Partition function of an Ising antiferromagnet on the Petersen graph

Spins σ = ±1 on sites a to j have H = −ΣJσσ′ over 15 bonds.
J = −1: ab, ae, cd, ej, fi, gj, hj
J = −2: af, bc, bg, ch, de, di, fh, gi
Bound ln Z at kT = 2.

Bounds are rounded outwards (lower ones down, upper ones up), and the gaps between them come from the printed numbers.

As a trial state, keep only the tree af, bc, bg, ch, de, di, fh, gi, hj. Correlations multiply along it, with t₁ = tanh(1/2) = 0.4621 and t₂ = tanh(1) = 0.7616, so the other bonds' J⟨σσ⟩ are: ab via fhc, −t₂⁴; ae via fhcbgid, −t₂⁸; cd via bgi, −t₂⁴; ej via digbch, t₁t₂⁶; fi via hcbg, t₂⁵; gj via bch, −t₁t₂³. Gibbs–Bogoliubov adds (−t₁t₂³ − 2t₂⁴ + t₂⁵ + t₁t₂⁶ − t₂⁸)/T to 10 ln 2 + 8 ln cosh(1) + ln cosh(1/2), so ln Z ≥ 10.199. Retuning the tree's correlations gives 10.273, with bc moving most, to −0.59.

If a random tree contains each bond with probability ρ, then H is the mean of tree models with couplings J/ρ, and convexity bounds ln Z from above. With the two trees
ab, ae, bg, cd, de, ej, fh, fi, hj
af, bc, bg, ch, de, di, fh, gi, gj
equally likely, ln Z ≤ 10 ln 2 + (13/2) ln cosh(1) + (5/2) ln cosh(2) ≤ 13.064. Weighting all spanning trees by Π|J| makes ρ = |J| times the effective resistance: it runs from about 0.47 on cd to about 0.71 on de. The unrounded values give 12.933.

Any n sites can hold Σρ ≤ n − 1, and within that limit the best ρ evens out |J|/ρ. The densest part is the whole graph, with Σ|J| = 23 for nine tree bonds. So ln Z ≤ 10 ln 2 + 9 ln cosh(23/18) ≤ 12.867, whatever the signs.

Splitting Z by the relative signs of some spins merges them into one, which feels the sum of their fields. Each line bounds one branch's ln Z with its own best ρ, after any constant ΣJσσ′/T among the merged spins.
a = h: field −b − 2c − e − 4f − j; 9 ln 2 + ln cosh(2) + 7 ln cosh(19/14) ≤ 12.6604
a = −h: field −b + 2c − e + j; 9 ln 2 + 7 ln cosh(9/7) + ln cosh(1/2) ≤ 11.0220
a = h = b: field −4c − e − 4f − 2g − j; −1/2 + 8 ln 2 + 2 ln cosh(2) + 5 ln cosh(7/5) ≤ 11.525
a = h = −b: field −e − 4f + 2g − j; 1/2 + 8 ln 2 + ln cosh(2) + 5 ln cosh(13/10) + ln cosh(1/2) ≤ 10.883
a = −h = b: field −e − 2g + j; −1/2 + 8 ln 2 + 5 ln cosh(6/5) + 2 ln cosh(1/2) ≤ 8.254
a = −h = −b: field 4c − e + 2g + j; 1/2 + 8 ln 2 + ln cosh(2) + 5 ln cosh(13/10) + ln cosh(1/2) ≤ 10.883
a = h = b = j: field −4c − 2e − 4f − 3g; −1 + 7 ln 2 + 2 ln cosh(2) + 4 ln cosh(13/8) ≤ 10.3817
a = h = b = −j: field −4c − 4f − g; 7 ln 2 + 2 ln cosh(2) + 3 ln cosh(7/6) + ln cosh(1) ≤ 9.6341
a = h = −b = j: field −2e − 4f + g; 7 ln 2 + ln cosh(2) + 4 ln cosh(5/4) + ln cosh(1/2) ≤ 8.8402
a = h = −b = −j: field −4f + 3g; 1 + 7 ln 2 + ln cosh(2) + 2 ln cosh(3/2) + 2 ln cosh(1) + ln cosh(1/2) ≤ 9.8756
a = −h = b = j: field −2e − 3g; 7 ln 2 + ln cosh(3/2) + 3 ln cosh(4/3) + 2 ln cosh(1/2) ≤ 8.0698
a = −h = b = −j: field −g; −1 + 7 ln 2 + 3 ln cosh(1) + 3 ln cosh(1/2) ≤ 5.5138
a = −h = −b = j: field 4c − 2e + g; 1 + 7 ln 2 + ln cosh(2) + 4 ln cosh(5/4) + ln cosh(1/2) ≤ 9.8402
a = −h = −b = −j: field 4c + 3g; 7 ln 2 + ln cosh(2) + ln cosh(3/2) + 2 ln cosh(5/4) + ln cosh(1) + ln cosh(1/2) ≤ 8.8579
The table sums Z over these branches and those of further splits, giving each its own retuned tree for the lower bound. The spins are picked greedily for the upper bound, in an untimed search. Gaps are relative to ln Z − 10 ln 2, which by enumeration is 3.766.
spins merged | ln Z ≥ | ln Z ≤ | gap | time
ah | 10.387 | 12.838 | 65% | 0.09 s
ahb | 10.531 | 12.263 | 46% | 0.1 s
ahbj | 10.613 | 11.544 | 25% | 0.2 s
ahbji | 10.668 | 11.456 | 21% | 0.2 s
ahbjid | 10.697 | 10.698 | 0.027% | 0.05 s

Of twelve rings of 5 bonds, all are frustrated; of ten rings of 6 bonds, none is frustrated. Enumeration gives the levels −15 (×8), −13 (×20), −11 (×26), −9 (×60), … and ln Z = 10.697. Bethe's choice ρ = 1 gives 11.243, which the bounds already show to be too high. At other temperatures, without branching, ln Z is bounded as follows.
T | tree ≥ | exact | reweighted ≤
8 | 7.18 | 7.23 | 7.39
4 | 7.90 | 8.06 | 8.66
1 | 16.77 | 17.43 | 23.75
1/2 | 31.42 | 32.13 | 46.70